A particle in a polyiamond of 32 triangles

·· ·· ·· ▼A ▲B ·· ·· ··
▼C ▲D ▼E ▲F ▼G ▲H ▼I ··
▲J ▼K ▲L ▼M ▲N ▼O ▲P ▼Q
▼R ▲S ▼T ▲U ▼V ▲W ▼X ▲Y
·· ▼Z ▲a ▼b ▲c ▼d ▲e ▼f

These equilateral triangles of side 1 are joined along their common edges. Bound the lowest eigenvalue λ₁ of the continuum −∇² with hard walls. How fast do the bounds converge?

Bounds are rounded outwards (lower ones down, upper ones up), and the tabulated levels μ are rounded down. Gaps and errors come from the printed numbers.

The area is 8√3, so Faber–Krahn gives λ₁ ≥ 1.311. Along the three lattice directions, chord lengths ℓ are at most (5, 4, 4) in G, H and O; (4, 4, 4) in F, L, M, N, T, U, V and b; (5, 4, 3) in P and X. Each chord costs at least π²/ℓ², |∇ψ|² is 2/3 of the three squared derivatives' sum, and no triangle, listed or not, has a smaller Σ1/ℓ² than the first, so λ₁ ≥ (2π²/3)(1/25 + 1/16 + 1/16) ≥ 1.085.

Crouzeix–Raviart functions are linear on each triangle and match only at edge midpoints. Their lowest level μ obeys μu = 16u − 4s, where s sums u over the other edges of an edge's two triangles. By Collatz–Wielandt, the largest s/u for any positive u on the 39 inner edges bounds μ from below:

edge | u | s | s/u ≤
AB | 9 | 30 | 3.334
BG | 30 | 9 + 53 + 48 = 110 | 3.667
CD | 18 | 27 + 39 = 66 | 3.667
DE | 27 | 18 + 39 + 42 = 99 | 3.667
DK | 39 | 18 + 27 + 33 + 64 = 142 | 3.642
EF | 42 | 27 + 53 + 74 = 154 | 3.667
FG | 53 | 30 + 42 + 74 + 48 = 194 | 3.661
FM | 74 | 42 + 53 + 84 + 92 = 271 | 3.663
GH | 48 | 30 + 53 + 30 + 62 = 175 | 3.646
HI | 30 | 48 + 62 = 110 | 3.667
HO | 62 | 48 + 30 + 85 + 63 = 226 | 3.646
JK | 33 | 39 + 17 + 64 = 120 | 3.637
JR | 17 | 33 + 29 = 62 | 3.648
KL | 64 | 39 + 33 + 84 + 78 = 234 | 3.657
LM | 84 | 74 + 64 + 78 + 92 = 308 | 3.667
LT | 78 | 64 + 84 + 59 + 79 = 286 | 3.667
MN | 92 | 74 + 84 + 85 + 94 = 337 | 3.664
NO | 85 | 62 + 92 + 94 + 63 = 311 | 3.659
NV | 94 | 92 + 85 + 87 + 81 = 345 | 3.671
OP | 63 | 62 + 85 + 32 + 52 = 231 | 3.667
PQ | 32 | 63 + 52 = 115 | 3.594
PX | 52 | 63 + 32 + 61 + 35 = 191 | 3.674
RS | 29 | 17 + 59 + 29 = 105 | 3.621
ST | 59 | 78 + 29 + 29 + 79 = 215 | 3.645
SZ | 29 | 29 + 59 + 17 = 105 | 3.621
TU | 79 | 78 + 59 + 87 + 64 = 288 | 3.646
UV | 87 | 94 + 79 + 64 + 81 = 318 | 3.656
Ub | 64 | 79 + 87 + 32 + 35 = 233 | 3.641
VW | 81 | 94 + 87 + 61 + 55 = 297 | 3.667
WX | 61 | 52 + 81 + 55 + 35 = 223 | 3.656
Wd | 55 | 81 + 61 + 32 + 27 = 201 | 3.655
XY | 35 | 52 + 61 + 13 = 126 | 3.600
Yf | 13 | 35 + 11 = 46 | 3.539
Za | 17 | 29 + 32 = 61 | 3.589
ab | 32 | 64 + 17 + 35 = 116 | 3.625
bc | 35 | 64 + 32 + 32 = 128 | 3.658
cd | 32 | 55 + 35 + 27 = 117 | 3.657
de | 27 | 55 + 32 + 11 = 98 | 3.630
ef | 11 | 13 + 27 = 40 | 3.637

So μ ≥ 16 − 4×191/52 = 17/13, from PX. Liu's bound 1/λ₁ ≤ 1/μ + (0.1893h)² allows for what such functions miss on triangles of side h. With h = 1 it gives λ₁ ≥ 1.249. From above, take a continuous piecewise linear ψ with these values on the lattice with h = 1/2, where dots lie on the wall:

             ·   ·   ·
               ·   1   ·
 ·   ·   ·   ·   ·   3   ·   ·   ·
   ·   2   5   7   8   7   3   ·
     ·   7  12  14  13   9   ·   ·   ·
   ·   7  13  17  18  15   9   3   ·
 ·   5  11  17  20  19  15   8   ·
   ·   7  13  17  19  17  12   6   ·
     ·   7  12  14  14  12   7   3   ·
       ·   5   7   8   7   5   3   ·
         ·   ·   ·   ·   ·   ·   ·

With Σψ² = 5825 and Σψψ′ = 15773 over neighbouring pairs, λ₁ ≤ 32(17475 − 15773)/(17475 + 15773) ≤ 1.639. On finer meshes, the same two methods give:

h | edges | μ | lower | upper | gap/upper | time
1/2 | 174 | 1.4820 | 1.4625 | 1.6284 | 10% | 10 ms
1/4 | 732 | 1.519846 | 1.51469 | 1.57216 | 3.7% | 20 ms
1/8 | 3000 | 1.533928 | 1.53261 | 1.55358 | 1.3% | 50 ms
1/16 | 12144 | 1.5393557 | 1.539024 | 1.547023 | 0.52% | 0.6 s (also bounding λ₂ to λ₅)

Given λ₂ ≥ 3.6 from the last mesh, Lehmann–Goerisch with 2561 quartic functions narrows this to 1.542985 ≤ λ₁ ≤ 1.543015.

Against λ₁ ≈ 1.543000, halving h divides the lower bound's error by 2.84, 2.72 and 2.61 in turn, and the upper bound's by 2.93, 2.76 and 2.63. The widest corners are 300°, where ψ grows as r^(3/5), so the factor should tend to 2^(6/5) = 2.30 rather than 4.